Josephson array at offset charge 1/2 on the triangular tube: moment bootstrap

On the infinite triangular tube (three legs, joined by a triangle of rungs at every step), each site has a phase θ and an integer charge n = −i∂/∂θ. A site has 2 leg bonds and 2 rung bonds. With ν = n − 1/2 and θ_ij = θ_i − θ_j,
H = ½ Σ ν_i² − ¼ Σ_leg cos θ_ij − ¼ Σ_rung cos θ_ij.
Bound the ground-state energy per site, e.

Bounds and proved ranges are rounded outwards (lower ends down, upper ends up). Gaps come from the rounded bounds.

A first lower bound is an uncertainty relation. Let C + iS = ¼ Σ_leg exp i(θ − θ_j) + ¼ Σ_rung exp i(θ − θ_j) around a site, so that C² + S² ≤ 1. For A = ν − i(0.6)S, A†A ≥ 0 reads ν² ≥ 0.6C − 0.36S². A site's energy is at least ½ν² − ½C ≥ 0.18C² − 0.2C − 0.18, so e ≥ −53/225. Using instead ν² ≥ 1/4 and C ≤ 1 gives −3/8.

Trial states give the upper bounds −0.0653 from a mean-field product with ⟨n⟩ = 0.50 and |⟨exp iθ⟩| = 0.70; −0.0725 from a product of clusters of 3 sites; −0.0770, −0.0803, −0.0826 and −0.0830 from matrix-product states of bond dimension 2, 4, 8 and 12.

The bootstrap works with the moments of a large periodic lattice's ground state, which stays a ground state when averaged over the space group, complex conjugation, the global phase and (θ, ν) → (−θ, −ν). Let 1 be a neighbour of site 0 across a leg bond and 2 be a neighbour across a rung bond, with a prime for another such neighbour, and average over the choices. Products are Weyl-ordered. Then
e = ½⟨ν²⟩ − ¼⟨cos(θ₀ − θ₁)⟩ − ¼⟨cos(θ₀ − θ₂)⟩.
Minimizing this under constraints that the ground state obeys gives a lower bound. For any operators O, the matrix ⟨O†O′⟩ is positive (positivity), and ⟨[H, O]⟩ = 0 (stationarity). As no O can lower the energy, the matrix G(O, O′) = ½⟨O†[H, O′] + O′†[H, O]⟩ is positive too (stability). For example,
⟨[H, ν₀ exp i(θ₀ − θ₁)]⟩ = −1/8 − (1/8)⟨cos(θ₁ − θ₁′)⟩ − ¼⟨cos(θ₁ − θ₂)⟩ − ⟨ν₀ν₁ cos(θ₀ − θ₁)⟩ + ⟨ν₀² cos(θ₀ − θ₁)⟩ + (1/8)⟨cos(2θ₀ − 2θ₁)⟩ + (1/8)⟨cos(2θ₀ − θ₁ − θ₁′)⟩ + ¼⟨cos(2θ₀ − θ₁ − θ₂)⟩ = 0
⟨[H, ν₀ exp i(θ₀ − θ₂)]⟩ = −1/8 − ¼⟨cos(θ₁ − θ₂)⟩ − (1/8)⟨cos(θ₂ − θ₂′)⟩ − ⟨ν₀ν₂ cos(θ₀ − θ₂)⟩ + ⟨ν₀² cos(θ₀ − θ₂)⟩ + (1/8)⟨cos(2θ₀ − 2θ₂)⟩ + ¼⟨cos(2θ₀ − θ₁ − θ₂)⟩ + (1/8)⟨cos(2θ₀ − θ₂ − θ₂′)⟩ = 0
G(ν, ν) = ¼⟨cos(θ₀ − θ₁)⟩ + ¼⟨cos(θ₀ − θ₂)⟩
G(exp(iθ), exp(iθ)) = 1/2
G(ν exp(iθ), ν exp(iθ)) = 1/8 + (3/2)⟨ν²⟩ + ¼⟨cos(θ₀ − θ₁)⟩ + ¼⟨cos(θ₀ − θ₂)⟩
G(exp(iθ), ν exp(iθ)) = 1/4 + ⟨ν²⟩

The first rung is positivity for the operators 1, ν₀, and ν_j and exp ±iθ_0j for the 4 neighbours j of site 0. Later rungs add stationarity and stability, which grow with the moments in use, and these groups of operators (not counting any that the first rung has):
phases (29 operators): exp iθ within five steps
far (58 operators): ν and exp iθ_ij on bonds with an end within two steps
two-step (24 operators): exp iθ_ik for two-step paths ijk that contain site 0
doubles (44 operators): exp 2iθ_ij on bonds at site 0, and exp ±i(θ_ji + θ_jk) for paths ijk that contain site 0
kicks (26 operators): exp iθ_i times 1, ν_i, ν_j or exp iθ_ij on the same bonds
currents (16 operators): ν_i exp ±iθ_ij there
integers: ⟨O†N(N − 1)O′⟩ is positive for phase factors O, as N = n₀ or n₀ + n_j is a whole number
Each dual certificate is checked in interval arithmetic. Its residual is controlled by a priori bounds from ⟨ν²⟩ ≤ 1.3, which holds because e is at most the energy of n = 0.

Each row keeps the earlier constraints. Where there was a choice, the first column shows the gap that each candidate would leave, and the best was taken. Gaps to −0.0830 are relative to the best trial state's gain over the state n = 0, which is 1/8 + 0.0830 = 0.2080.
gap if added | added | moments | largest matrix | e ≥ | gap | seconds (other candidates excluded)
– | first rung | 14 | 14 | −0.1840 | 49% | 0.01
phases 49%, far 43%, two-step 38%, doubles 30%, kicks 26%, currents 26%, integers 47%, stationarity 49%, stability 49% | kicks | 44 | 26 | −0.1370 | 26% | 0.03
phases 22%, far 24%, two-step 25%, doubles 26%, currents 26%, integers 24%, stationarity 25%, stability 25% | phases | 88 | 50 | −0.1297 | 22% | 0.06
far 22%, two-step 22%, doubles 22%, currents 22%, integers 19%, stationarity 22%, stability 22% | integers | 132 | 50 | −0.1221 | 19% | 0.1
far 19%, two-step 19%, doubles 19%, currents 12%, stationarity 16%, stability 16% | currents | 135 | 50 | −0.1079 | 12% | 0.1
far 11%, two-step 11%, doubles 11%, stationarity 12%, stability 12% | two-step | 278 | 54 | −0.1057 | 11% | 0.2
far 10%, doubles 10%, stationarity 11%, stability 11% | doubles | 423 | 98 | −0.1037 | 10% | 0.4
far 9.6%, stationarity 9.6%, stability 9.6% | far | 610 | 154 | −0.1029 | 9.6% | 1
stationarity 9.0%, stability 8.8% | stability | 954 | 154 | −0.1014 | 8.8% | 3
– | stationarity | 954 | 154 | −0.1011 | 8.7% | 4
The last rung has 96 stationarity equations. Its gap is 14% without integers, 12% without currents, 10% without doubles, 9.4% without far, 9.3% without two-step, 9.0% without stability, 8.8% without stationarity, 8.8% without kicks and 8.8% without phases.

Some optimal moments of the first and last rungs follow. They are uncertified, and quantities at an optimum use their unrounded values. Extremizing a moment on the last rung, with the energy held below the best trial state's, proves a range for it. A dash marks a first-rung moment that isn't in e.
moment | first rung | last rung | proved range
⟨ν²⟩ | 0.20 | 0.34 | 0.30 to 0.42
⟨cos(θ₀ − θ₁)⟩ | 0.58 | 0.54 | 0.42 to 0.59
⟨cos(θ₀ − θ₂)⟩ | 0.56 | 0.55 | 0.43 to 0.60
⟨ν₀ν₁⟩ | – | −0.05 | −0.13 to 0.03
⟨cos(2θ₀ − 2θ₁)⟩ | – | 0.07 | −0.01 to 0.14
At the last optimum, G(exp(iθ), ν exp(iθ))² ≤ G(exp(iθ), exp(iθ)) G(ν exp(iθ), ν exp(iθ)) reads 0.592² ≤ 0.500 × 0.910. In all, −0.1011 ≤ e ≤ −0.0830. Fitted to the last rung's moments, the operator A ≈ ν₀ − 0.29i Σ_leg sin θ_0j − 0.31i Σ_rung sin θ_0j + 0.044i Σ_leg sin 2θ_0j + 0.062i Σ_rung sin 2θ_0j has ⟨A†A⟩ = 0.032 before rounding, against 0.34 for its first term alone, so its square is a nearly tight constraint.

With kicks, phases, integers, currents and two-step added, at other Josephson couplings:
factor | e ≥ | trial state's e | ⟨ν²⟩
1/4 | 0.0793 | 0.0854 | 0.249 to 0.292
1/2 | 0.024 | 0.037 | 0.25 to 0.36
2 | −0.414 | −0.370 | 0.32 to 0.79
4 | −1.136 | −1.102 | 0.55 to 1.07